Bound states of a waveguide dead end with one lead

· · · A · · ·
· · · B · · ·
· · · C · · ·
· D · E · · ·
· F G H I J K
L M N · O · ↓

The lettered columns are 2, 2, 2, 3, 2, 3 and 3 wide, and the rows, from the top, 3, 3, 3, 3, 3 and 2 high. The arrow continues its row or column to infinity. With hard walls, bound the eigenvalues λₙ of −∇² below the continuum.

Bounds are rounded outwards (lower ones down, upper ones up). Gaps and binding energies come from the printed numbers.

The lead is 3 wide, so the continuum's edge is π²/9 = 1.096623. Hersch's method gives each shared border its own number p, and adds p∫ψ² over that border to the energy on one side and −p∫ψ² on the other, which changes nothing in total. Each piece then separates into intervals with these Robin coefficients at their ends (∞ at walls), and λ₁ is at least the lowest piece's level. The table gives each interval's two coefficients and its ground state, with rounded constants and coordinates measured within the piece, and adds up the exact levels, each rounded down.

piece | x ends: ground state | y ends: ground state | level ≥
A | (∞, ∞): sin(πx/3) | (−0.7, ∞): sinh(0.676(3−y)) | 1.096 − 0.458 = 0.638
B | (∞, ∞): sin(πx/3) | (−0.6, 0.7): sinh(0.597(3−y) + 1.3) | 1.096 − 0.357 = 0.739
C | (∞, ∞): sin(πx/3) | (−0.6, 0.6): exp(−0.6y) | 1.096 − 0.360 = 0.736
D | (∞, ∞): sin(πx/2) | (−1.3, ∞): sinh(1.30(3−y)) | 2.467 − 1.688 = 0.779
E | (∞, ∞): sin(πx/3) | (−0.6, 0.6): exp(−0.6y) | 1.096 − 0.360 = 0.736
F | (∞, −0.2): sin(0.632x) | (0.1, 1.3): sin(0.476(3−y) + 0.35) | 0.399 + 0.226 = 0.625
G | (0.2, 0): cos(0.297(2−x)) | (0.6, ∞): sin(0.749(3−y)) | 0.087 + 0.560 = 0.647
H | (0, 0.3): cos(0.276x) | (∞, 0.6): sin(0.749y) | 0.076 + 0.560 = 0.636
I | (−0.3, 0.6): sinh(0.158(2−x) + 0.27) | (1.3, ∞): sin(0.854(3−y)) | −0.026 + 0.728 = 0.702
J | (−0.6, 0.2): cosh(0.615(3−x) + 0.34) | (∞, ∞): sin(πy/3) | −0.379 + 1.096 = 0.717
K | (−0.2, ∞): sin(0.351(3−x)) | (0.66, ∞): sin(0.762(3−y)) | 0.123 + 0.580 = 0.703
L | (∞, −1.3): sinh(1.28x) | (∞, ∞): sin(πy/2) | −1.651 + 2.467 = 0.816
M | (1.3, −0.2): sin(0.405x + 0.30) | (∞, −0.1): sin(0.716y) | 0.164 + 0.512 = 0.676
N | (0.2, ∞): sin(0.895(2−x)) | (∞, −0.6): sinh(0.395y) | 0.801 − 0.157 = 0.644
O | (∞, ∞): sin(πx/2) | (∞, −1.3): sinh(1.28y) | 2.467 − 1.651 = 0.816

The lead at K, with p = −0.66, has π²/9 − 0.66² ≥ 0.661. So λ₁ ≥ 0.625.

Cutting off a lead 1.5 widths down with a Robin wall of coefficient κ leaves a tail that costs at least its threshold minus κ². So λₙ is at least the smaller of that and the cut region's n-th level, which finite elements bound by Lehmann–Goerisch. The same functions, with tails that decay at the rate κ, give upper bounds. Binding is the edge minus the upper bound.

n | κ | lower | upper | binding/edge | gap/binding
1 | 0.5772 | 0.763305 | 0.763328 | 30.4% | 0.0069%
2 | 0.3881 | 0.945891 | 0.945955 | 13.7% | 0.042%
3 | 0.2588 | 1.02957 | 1.02961 | 6.11% | 0.060%

Neumann cuts at the arrows' tails leave level 4 at or above 1.160, so exactly three levels lie below the edge. The maps give the trial probabilities in percent (uncertified), with the sign of ψ, or ± where both signs matter.

n = 1, with under 1% in the lead:
 ·  ·  · <1  ·  ·  ·
 ·  ·  · <1  ·  ·  ·
 ·  ·  · <1  ·  ·  ·
 · <1  ·  5  ·  ·  ·
 · 15 32 30  5  1 <1
<1  6  6  · <1  ·  ·

n = 2, with 1% in the lead:
  ·   ·   ·  <1   ·   ·   ·
  ·   ·   ·  <1   ·   ·   ·
  ·   ·   ·  +1   ·   ·   ·
  ·  <1   ·  +8   ·   ·   ·
  · −12 −11 +24 +18  +9  +4
 <1  −6  −5   ·  +1   ·   ·

n = 3, with 29% in the lead:
  ·   ·   ·  <1   ·   ·   ·
  ·   ·   ·  <1   ·   ·   ·
  ·   ·   ·  −1   ·   ·   ·
  ·  <1   ·  −3   ·   ·   ·
  ·  +2  ±1  −5  <1 +15 +42
 <1  +1  +1   ·  <1   ·   ·